Contact forces on a line: energy bounds for AABB and AAABB with masses 3 : 1

Particles on a continuous line, at zero total momentum, have H = Σpᵢ²/2mᵢ − Σgᵢⱼ δ(xᵢ − xⱼ), with ħ = 1, masses m_A = 3 and m_B = 1, and couplings g_AA = 0, g_AB = 3 and g_BB = 1. Like particles are bosons. Bound the bottom E of the spectrum of AABB and AAABB, and test its stability.

Bounds given as decimals are rounded outwards (lower ones down, upper ones up), and decimal values of ε down. Percentages come from the printed numbers.

Pairs. If the kinetic energy is shared out as Σaᵢⱼpᵢⱼ², with pᵢⱼ conjugate to xᵢ − xⱼ, each attractive pair contributes at least −g²/4a. With μ the reduced mass, the naive a = 1/[2μ(N − 1)], for N particles, drops the pairs' overall motion, and Hall and Post's a = (mᵢ + mⱼ)/(2μΣm) does not. Their optimized version also mixes spectators' momenta into each pᵢⱼ (particles are numbered alphabetically). Percentages are gaps to the best upper bound, relative to its size.
For AABB, the attractive pairs AB and BB get a = (2/9, 1/3) and E ≥ 4 × (−81/8) − 3/4 = −165/4 (116%), or a = (1/3, 1/4) and E ≥ 4 × (−27/4) − 1 = −28 (46%). With p₁₃ = (p₁ − p₃)/2 + (13/203)p₂ + (11/58)p₄ and p₃₄ = (p₃ − p₄)/2, the shares can be a = (0.43598, 0.17053), rounded down, and E ≥ −22.11 (16%).
For AAABB, the attractive pairs AB and BB get a = (1/6, 1/4) and E ≥ 6 × (−27/2) − 1 = −82 (159%), or a = (8/33, 2/11) and E ≥ 6 × (−297/32) − 11/8 = −913/16 (80%). With p₁₄ = (p₁ − p₄)/2 + (1/41)(p₂ + p₃) + (5/41)p₅ and p₄₅ = (p₄ − p₅)/2, the shares can be a = (0.3681, 0.1456), rounded down, and E ≥ −38.40 (21%).

Orderings. Cut space into the orderings of the particles, and split each contact's g into shares y and y′ for the two orderings that meet there. In one ordering, give the particles numbers u that step up by y from left to right. Completing the squares |∂ᵢΨ + 2mᵢuᵢΨ|², with Σmu shifted to 0, absorbs those shares and leaves the energy ε = −2[Σmu² − (Σmu)²/Σm], so E ≥ min ε. One choice is y = g/2. Another is Barta's, 2mᵢuᵢ = −∂ᵢ ln ψ for ψ = exp(−Σκᵢⱼ|xᵢ − xⱼ|) with κ = μg, and then ε is ψ's local energy. Mirror images are counted together.
For AABB, κ = 0 (AA), 9/4 (AB) and 1/2 (BB).
ordering | ε for y = g/2 | 2mu from ψ | its ε
AABB | −151/16 | −9/2, −9/2, 4, 5 | −109/4
ABAB | −171/4 | −9/2, −1/2, 0, 5 | −16
ABBA | −37 | −9/2, −1/2, 1/2, 9/2 | −7
BAAB | −9 | −5, 0, 0, 5 | −25
Halving is limited by ABAB, where u = (0, 3/2, 3, 9/2) and E ≥ −2[99/2 − 15²/8] = −171/4 (123%). Barta's choice is limited by AABB, and gives E ≥ −109/4 (42%).
For AAABB, κ = 0 (AA), 9/4 (AB) and 1/2 (BB).
ordering | ε for y = g/2 | 2mu from ψ | its ε
AAABB | −113/11 | −9/2, −9/2, −9/2, 25/4, 29/4 | −895/16
AABAB | −639/11 | −9/2, −9/2, 7/4, 0, 29/4 | −553/16
AABBA | −554/11 | −9/2, −9/2, 7/4, 11/4, 9/2 | −247/16
ABAAB | −531/11 | −9/2, −11/4, 0, 0, 29/4 | −535/16
ABABA | −117 | −9/2, −11/4, 0, 11/4, 9/2 | −229/16
BAAAB | −9 | −29/4, 0, 0, 0, 29/4 | −841/16
Halving is limited by ABABA, where u = (0, 3/2, 3, 9/2, 6) and E ≥ −2[315/2 − 33²/11] = −117 (270%). Barta's choice is limited by AAABB, and gives E ≥ −895/16 (77%).

Best shares. Maximizing min ε, with y + y′ ≥ g at each contact, is a convex problem, whose solution is rounded here. The last column compares its multipliers with the orderings' probabilities in the best one-term trial state, each rounded so that they add up to 1. For AABB:
ordering | y | ε | probability
AABB | 0, 2.29, 0.5 | −19.61 | 0.314 / 0.264
ABAB | 0.78, 0.71, 1.98 | −19.61 | 0.334 / 0.365
ABBA | 1.02, 0.5, 1.02 | −19.61 | 0.105 / 0.153
BAAB | 2.22, 0, 2.22 | −19.72 | 0.247 / 0.218
So E ≥ −19.72, and with six decimals in y, E ≥ −19.64 (2.6%, 0.05 s).
For AAABB:
ordering | y | ε | probability
AAABB | 0, 0, 2.93, 0.5 | −33.35 | 0.200 / 0.149
AABAB | 0, 1.48, 0.07, 2.54 | −33.27 | 0.206 / 0.202
AABBA | 0, 1.74, 0.5, 0.46 | −33.30 | 0.136 / 0.195
ABAAB | 0.11, 1.52, 0, 2.76 | −33.38 | 0.227 / 0.227
ABABA | 0.24, 1.26, 1.26, 0.24 | −33.36 | 0.078 / 0.110
BAAAB | 2.89, 0, 0, 2.89 | −33.41 | 0.153 / 0.117
So E ≥ −33.41, and with six decimals in y, E ≥ −33.34 (5.4%, 0.03 s).

Upper bounds. The state exp(−Σ c × gap between neighbours) is continuous if each rate c depends only on the two groups that the gap separates, and an ordering then has weight Π1/c, as does its mirror image.
For AABB, ψ has c = 9/2 (A|ABB), 5 (B|AAB), 9 (AA|BB) and 5 (AB|AB), and the weighted mean of its ε gives E ≤ −18.06. Rates (5.6, 4.7, 8.3, 6) give −18.91, and a sum of six such terms gives −19.14 (2.4 s).
For AAABB, ψ has c = 9/2 (A|AABB), 29/4 (B|AAAB), 9 (AA|ABB), 29/4 (AB|AAB) and 27/2 (BB|AAA), and the weighted mean of its ε gives E ≤ −28.66. Rates (6.5, 6.3, 10, 8.9, 12) give −31.34, and a sum of six such terms gives −31.64 (0.7 s).

Result. The same method bounds the fragments, whose energies are the break-up thresholds. For AABB, −19.64 ≤ E ≤ −19.14. The thresholds obey E(ABB) ≥ −8.20, E(AAB) ≥ −8.13, E(AB) + E(AB) ≥ −6.75 and E(BB) + E(AA) ≥ −0.25, so AABB is stable by at least 10. For AAABB, −33.34 ≤ E ≤ −31.64. The thresholds obey E(AABB) ≥ −19.64, E(AAAB) ≥ −13.68, E(AAB) + E(AB) ≥ −11.51 and E(ABB) + E(AA) ≥ −8.20, and the rest are no lower than the last, so AAABB is stable by at least 12.